A donor with mass ratio 5, odd in z: a lower bound from the local energy, built term by term

An electron moves at distance r from a charge 1 fixed at the origin, and at distance ρ from the z axis. Its mass is 5 along z and 1 across, so throughout, the z terms of ∇² and of products of gradients are divided by 5. E is the lowest level with angular momentum 0 about the z axis that is odd in z. In the crystal's effective atomic units
  H = −∇²/2 + V, with V = −1/r.
A large variational calculation gives E ≈ −0.293299 (computed), and the continuum for this symmetry starts at 0. The task is to prove a lower bound without a basis set.

The configurations are 0 ≤ ρ ≤ r. The lowest state is unique and has no nodes beyond those that its symmetry forces, so it is χ times a function of r and ρ, where χ = z. As ∇²χ = 0, ∇²(χf) = χΔf, where Δf = ∇²f + 2∇χ·∇f/χ. Then
  |∇r|² = 1/5 + 4ρ²/(5r²), |∇ρ|² = 1, ∇r·∇ρ = ρ/r, Δr = 12/(5r) − 4ρ²/(5r³), Δρ = 1/ρ.

The local energy of φ = χ exp(−S) is
  W = Hφ/φ = V + ΔS/2 − |∇S|²/2.
For any state ψ of this form, integration by parts gives ⟨ψ|H − W|ψ⟩ = ∫|∇ψ − ψ∇φ/φ|²/2 ≥ 0, so E ≥ inf W (Barta's inequality). Here S must be finite inside the region. It may have cusps, but no kink across a surface, which would add a delta function to W. W is concave in the coefficients of S, so optimizing them is a convex problem with one constraint for each configuration, and only a few constraints are active. Adding a multiple of f to S changes W at the rate Δf/2 − ∇S·∇f. It can raise the best bound by at most its coefficient times the sum of these rates, weighted by the active constraints' Lagrange multipliers. Limits are for ε → 0⁺. Where W diverges, the constraint is that its leading coefficient is not negative, and the rates are those of that coefficient. The rates use the printed coefficients. Multipliers and optimized values are only computed. The multipliers add up to 1, apart from those where W diverges, and negligible ones are left out. “Proved” means that W ≥ the bound, with its denominators cleared, was verified rigorously for all configurations by Bernstein subdivision. Proved bounds are rounded down, and the gaps and their percentages come from the bounds and E as printed.

Start with S = αr, for which
  W = (6α − 5)/(5r) − 2αρ²/(5r³) − α²/10 − 2α²ρ²/(5r²).
With α = 1.25, E ≥ −0.79 is proved, which leaves a gap of 0.50 to the computed E.
At the optimum, the active constraints are:
  (1) r = 2, ρ = 2 (perpendicular to the axis): W = −α²/2 + 2α/5 − 1/2, multiplier 1
  (2) r = ε, ρ = ε (at the origin, perpendicular to the axis): εW → 4α/5 − 1, multiplier 1.1
Constraint (1) lies on r = ρ, where
  W = (4α − 5)/(5ρ) − α²/2.

Each new term comes from a scan of simple ones, with constants sized from the variational wave function. Every candidate in turn is added, with all the coefficients roughly optimized, and one is picked by how much of the gap it closes, with a penalty for a long Δf. The other candidates shown are sampled afterwards, favouring those that gain, but leaving out any that beat it or nearly tie. Pairs of the candidates shown are tried too, though some may be skipped. A pair is kept only if it looks clearly better than those tried that include the term picked and have no tiny coefficient. The search also tries dropping a term that it added earlier, or changing any constant in it. These tries are reported only when they are adopted.

Round 1. About 60 candidates are tried for a term βf, including these:
  f = ρ⁴/(r³(5 + r)), Δf = 16ρ²/(r³(5 + r)) − 144ρ⁴/(5r⁵(5 + r)) + 12ρ⁶/(r⁷(5 + r)) − 46ρ⁴/(5r⁴(5 + r)²) + 28ρ⁶/(5r⁶(5 + r)²) + 2ρ⁴/(5r³(5 + r)³) + 8ρ⁶/(5r⁵(5 + r)³).
  f = ρ²/(10 + ρ²), Δf = 4/(10 + ρ²) − 12ρ²/(10 + ρ²)² + 8ρ⁴/(10 + ρ²)³.
  f = ρ²/r, Δf = 4/r − 6ρ²/r³ + 12ρ⁴/(5r⁵).
  f = r²/(20 + r²), Δf = 8(260 + 9r² − 16ρ²)/(20 + r²)³.
  f = ρ²/(0.5 + ρ), Δf = 4/(0.5 + ρ) − 5ρ/(0.5 + ρ)² + 2ρ²/(0.5 + ρ)³.
  f = r², Δf = 26/5. It makes ε²W → −2β²/5 at r = 1/ε, ρ = 0, so β = 0.
With all the coefficients optimized again:
  f | rates at (1), (2) | weighted sum | best β | bound
  ρ⁴/(r³(5 + r)) | −0.19, −0.08 | −0.28 | −0.71 | −0.70
  ρ²/(10 + ρ²) | −0.21, 0 | −0.21 | no gain (meaning under about 1% of what is left to gain)
  ρ²/r | −1.2, 0.2 | −0.98 | −0.29 | −0.53
  r²/(20 + r²) | −0.11, 0 | −0.11 | no gain
  ρ²/(0.5 + ρ) | −0.94, 0 | −0.94 | −0.14 | −0.75
Keep ρ²/r, so that S = αr + βρ²/r.
With β = −0.3 and α = 1.34, E ≥ −0.55 is proved, which leaves a gap of 0.26.
At the optimum, the active constraints are:
  (1) r = 2, ρ = 2 (perpendicular to the axis): W = −α²/2 − αβ − β²/2 + 2α/5 + β/10 − 1/2, multiplier 1
  (2) r = ε, ρ = 0 (at the origin, along the axis): εW → 6α/5 + 2β − 1, multiplier 0.45
  (3) r = ε, ρ = ε (at the origin, perpendicular to the axis): εW → 4α/5 + β/5 − 1, multiplier 0.11

Round 2. About 60 candidates are tried for a term γf, including these:
  f = ρ⁴/(1 + r)³, Δf = 16ρ²/(1 + r)³ − 156ρ⁴/(5r(1 + r)⁴) + 12ρ⁶/(5r³(1 + r)⁴) + 48ρ⁶/(5r²(1 + r)⁵) + 12ρ⁴/(5(1 + r)⁵).
  f = rρ²/(2 + r²), Δf = 4r/(2 + r²) + 32ρ²/(5r(2 + r²)) − 4ρ⁴/(5r³(2 + r²)) − 14rρ²/(2 + r²)² − 16ρ⁴/(5r(2 + r²)²) + 8r³ρ²/(5(2 + r²)³) + 32rρ⁴/(5(2 + r²)³).
  f = r/(10 + ρ²), Δf = 12/(5r(10 + ρ²)) − 4ρ²/(5r³(10 + ρ²)) − 4r/(10 + ρ²)² − 4ρ²/(r(10 + ρ²)²) + 8rρ²/(10 + ρ²)³. It makes ε²W → −γ²/4802 at r = 1/ε + 2, ρ = 2, so γ = 0.
  f = ln(5 + ρ²), Δf = 20/(5 + ρ²)².
  f = r/(1 + ρ²), Δf = 12/(5r(1 + ρ²)) − 4ρ²/(5r³(1 + ρ²)) − 4r/(1 + ρ²)² − 4ρ²/(r(1 + ρ²)²) + 8rρ²/(1 + ρ²)³. It makes ε²W → −8γ²/625 at r = 1/ε + 2, ρ = 2, so γ = 0.
  f = ρ²/(5 + ρ), Δf = 4/(5 + ρ) − 5ρ/(5 + ρ)² + 2ρ²/(5 + ρ)³.
The rates are left out, because not all their weighted sums are reliable.
With all the coefficients optimized again:
  f | best γ | bound
  ρ⁴/(1 + r)³ | −0.55 | −0.380
  rρ²/(2 + r²) | −0.23 | −0.441
  ln(5 + ρ²) | no gain
  ρ²/(5 + ρ) | −0.43 | −0.437
Keep ρ⁴/(1 + r)³, so that S = αr + βρ²/r + γρ⁴/(1 + r)³.
With γ = −0.5, β = −0.61 and α = 1.85, E ≥ −0.382 is proved, which leaves a gap of 0.089.
At the optimum, the active constraints are:
  (1) r = 1.12, ρ = 1.12 (perpendicular to the axis): multiplier 0.58
  (2) r = 4.2, ρ = 2.2 (at 32° to the axis): multiplier 0.42
  (3) r = ε, ρ = 0 (at the origin, along the axis): εW → 6α/5 + 2β − 1, multiplier 0.22

Round 3. About 55 candidates are tried for a term δf, including these:
  f = ρ⁴/(1 + r)⁴, Δf = 16ρ²/(1 + r)⁴ − 208ρ⁴/(5r(1 + r)⁵) + 16ρ⁶/(5r³(1 + r)⁵) + 16ρ⁶/(r²(1 + r)⁶) + 4ρ⁴/(1 + r)⁶.
  f = ρ⁴/(5 + r)⁴, Δf = 16ρ²/(5 + r)⁴ − 208ρ⁴/(5r(5 + r)⁵) + 16ρ⁶/(5r³(5 + r)⁵) + 16ρ⁶/(r²(5 + r)⁶) + 4ρ⁴/(5 + r)⁶.
  f = ρ²/(2 + r²), Δf = 4/(2 + r²) − 66ρ²/(5(2 + r²)²) + 8r²ρ²/(5(2 + r²)³) + 32ρ⁴/(5(2 + r²)³).
  f = ρ⁴/(r³(5 + r)).
With all the coefficients optimized again:
  f | rates at (1), (2), (3) | weighted sum | best δ | bound
  ρ⁴/(1 + r)⁴ | −0.099, 0.022, 0 | −0.048 | −0.73 | −0.355
  ρ⁴/(5 + r)⁴ | 0.00084, 0.0028, 0 | 0.0017 | 13 | −0.362
  ρ²/(2 + r²) | −0.43, 0.020, 0 | −0.24 | −0.25 | −0.354
  ρ⁴/(r³(5 + r)) | −0.24, 0.023, 0 | −0.13 | −0.63 | −0.323
Keep ρ⁴/(r³(5 + r)), so that S = αr + βρ²/r + γρ⁴/(1 + r)³ + δρ⁴/(r³(5 + r)).
With δ = −0.6, γ = −0.34, β = −0.436 and α = 1.575, E ≥ −0.324 is proved, which leaves a gap of 0.031.
At the optimum, the active constraints are:
  (1) r = 1.9, ρ = 1.17 (at 38° to the axis): multiplier 0.61
  (2) r = 1.44, ρ = 1.44 (perpendicular to the axis): multiplier 0.32
  (3) r = 1/ε, ρ = 1/ε (far away, perpendicular to the axis): W → −α²/2 − αβ − αγ − β²/2 − βγ − γ²/2, multiplier 0.07
  (4) r = 1.7ε, ρ = 0.7ε (at the origin, at 24° to the axis): the coefficient of 1/ε in W, multiplier 0.18

Round 4. About 55 candidates are tried for a term ηf, including these:
  f = ln(0.5 + r² − ρ²), Δf = 6/(5(0.5 + r² − ρ²)) − 4r²/(5(0.5 + r² − ρ²)²) + 4ρ²/(5(0.5 + r² − ρ²)²).
  f = ρ²/(1 + r)², Δf = 4/(1 + r)² − 64ρ²/(5r(1 + r)³) + 8ρ⁴/(5r³(1 + r)³) + 24ρ⁴/(5r²(1 + r)⁴) + 6ρ²/(5(1 + r)⁴).
  f = ln(1 + ρ²), Δf = 4/(1 + ρ²)².
  f = ρ²/(r(1 + r)), Δf = 4/(r(1 + r)) − 6ρ²/(r³(1 + r)) + 12ρ⁴/(5r⁵(1 + r)) − 6ρ²/(r²(1 + r)²) + 12ρ⁴/(5r⁴(1 + r)²) + 2ρ²/(5r(1 + r)³) + 8ρ⁴/(5r³(1 + r)³).
  f = ln(0.5 + ρ), Δf = 2/(ρ(1 + 2ρ)²). It makes εW → η at r = 2 + ε, ρ = ε, so η ≥ 0.
With all the coefficients optimized again:
  f | rates at (1), (2), (3), (4) | weighted sum | best η | bound
  ln(0.5 + r² − ρ²) | −0.21, 1.2, 1.2, 0 | 0.34 | 0.058 | −0.3137
  ρ²/(1 + r)² | 0.027, −0.22, 0, 0 | −0.054 | −0.56 | −0.3163
  ln(1 + ρ²) | −0.045, −0.64, 0, 0 | −0.23 | −0.015 | −0.3208
  ρ²/(r(1 + r)) | 0.018, −0.30, 0, 0.90 | 0.077 | 0.031 | −0.3215
  ln(0.5 + ρ) | −0.167, −0.423, 0, 1.43 | 0.020 | no gain
Keep ln(0.5 + r² − ρ²), so that S = αr + βρ²/r + γρ⁴/(1 + r)³ + δρ⁴/(r³(5 + r)) + η ln(0.5 + r² − ρ²).
With η = 0.06, δ = −0.4, γ = −0.297, β = −0.38 and α = 1.47, E ≥ −0.315 is proved, which leaves a gap of 0.022.
At the optimum, the active constraints are:
  (1) r = 1.98, ρ = 1.43 (at 46° to the axis): multiplier 0.71
  (2) r = 1/ε + 2, ρ = 1/ε (far away, perpendicular to the axis): W → −α²/2 − αβ − αγ − β²/2 − βγ − γ²/2, multiplier 0.12
  (3) r = 1.07, ρ = 1.07 (perpendicular to the axis): multiplier 0.1
  (4) r = 1.86, ρ = 1.72 (at 68° to the axis): multiplier 0.07
  (5) r = 1.34ε, ρ = 0.34ε (at the origin, at 15° to the axis): the coefficient of 1/ε in W, multiplier 0.19
Constraint (2) lies on r = 1/ε + ℓ, ρ = 1/ε for some ℓ, where
  W → −(α + β + γ)²/2.

Round 5. About 55 candidates are tried for a term ζf, including these:
  f = ρ⁴/(20 + r²), Δf = 16ρ²/(20 + r²) − 106ρ⁴/(5(20 + r²)²) + 8r²ρ⁴/(5(20 + r²)³) + 32ρ⁶/(5(20 + r²)³). It makes ε²W → −2ζ² at r = 1/ε, ρ = 1/ε, so ζ = 0.
  f = ρ²/(2 + r²).
  f = ρ²/(1 + ρ²), Δf = −4(ρ² − 1)/(1 + ρ²)³.
  f = ρ²/(1 + r)².
  f = ρ⁴/(r³(1 + r)), Δf = 16ρ²/(r³(1 + r)) − 144ρ⁴/(5r⁵(1 + r)) + 12ρ⁶/(r⁷(1 + r)) − 46ρ⁴/(5r⁴(1 + r)²) + 28ρ⁶/(5r⁶(1 + r)²) + 2ρ⁴/(5r³(1 + r)³) + 8ρ⁶/(5r⁵(1 + r)³).
  f = r²/(1 + r), Δf = 26/(5(1 + r)) − 16r/(5(1 + r)²) − 12ρ²/(5r(1 + r)²) + 2r²/(5(1 + r)³) + 8ρ²/(5(1 + r)³).
  f = rρ²/(5 + r), Δf = 4r/(5 + r) + 32ρ²/(5r(5 + r)) − 4ρ⁴/(5r³(5 + r)) − 4ρ⁴/(5r²(5 + r)²) − 34ρ²/(5(5 + r)²) + 2rρ²/(5(5 + r)³) + 8ρ⁴/(5r(5 + r)³). It makes ε²W → −2ζ² at r = 1/ε, ρ = 1/ε, so ζ = 0.
With all the coefficients optimized again:
  f | rates at (1), (2), (3), (4), (5) | weighted sum | best ζ | bound
  ρ²/(2 + r²) | −0.072, 0, −0.36, −0.26, 0 | −0.11 | −0.12 | −0.3074
  ρ²/(1 + ρ²) | −0.23, 0, −0.46, −0.23, 0 | −0.23 | −0.039 | −0.3052
  ρ²/(1 + r)² | −0.040, 0, −0.25, −0.15, 0 | −0.064 | −0.19 | −0.3067
  ρ⁴/(r³(1 + r)) | 0.029, 0, −0.70, −0.25, 0.34 | −0.0023 | no gain
  r²/(1 + r) | −0.017, −0.79, −0.031, −0.22, 0 | −0.13 | −0.085 | −0.3075
Keep ρ²/(1 + ρ²), so that S = αr + βρ²/r + γρ⁴/(1 + r)³ + δρ⁴/(r³(5 + r)) + η ln(0.5 + r² − ρ²) + ζρ²/(1 + ρ²).
With ζ = −0.04, η = 0.05, δ = −0.42, γ = −0.307, β = −0.372 and α = 1.46, E ≥ −0.3055 is proved, which leaves a gap of 0.012.

In all, S = 1.46r − 0.372ρ²/r − 0.307ρ⁴/(1 + r)³ − 0.42ρ⁴/(r³(5 + r)) + 0.05 ln(0.5 + r² − ρ²) − 0.04ρ²/(1 + ρ²)
gives E ≥ −0.3055. The gap is 2.5% of the first one, and 4.2% of the binding energy. Optimized, all the terms give −0.3052, and leaving out one that was added earlier would give:
  without ρ²/r: −0.367
  without ρ⁴/(1 + r)³: −0.52
  without ρ⁴/(r³(5 + r)): −0.327
  without ln(0.5 + r² − ρ²): −0.316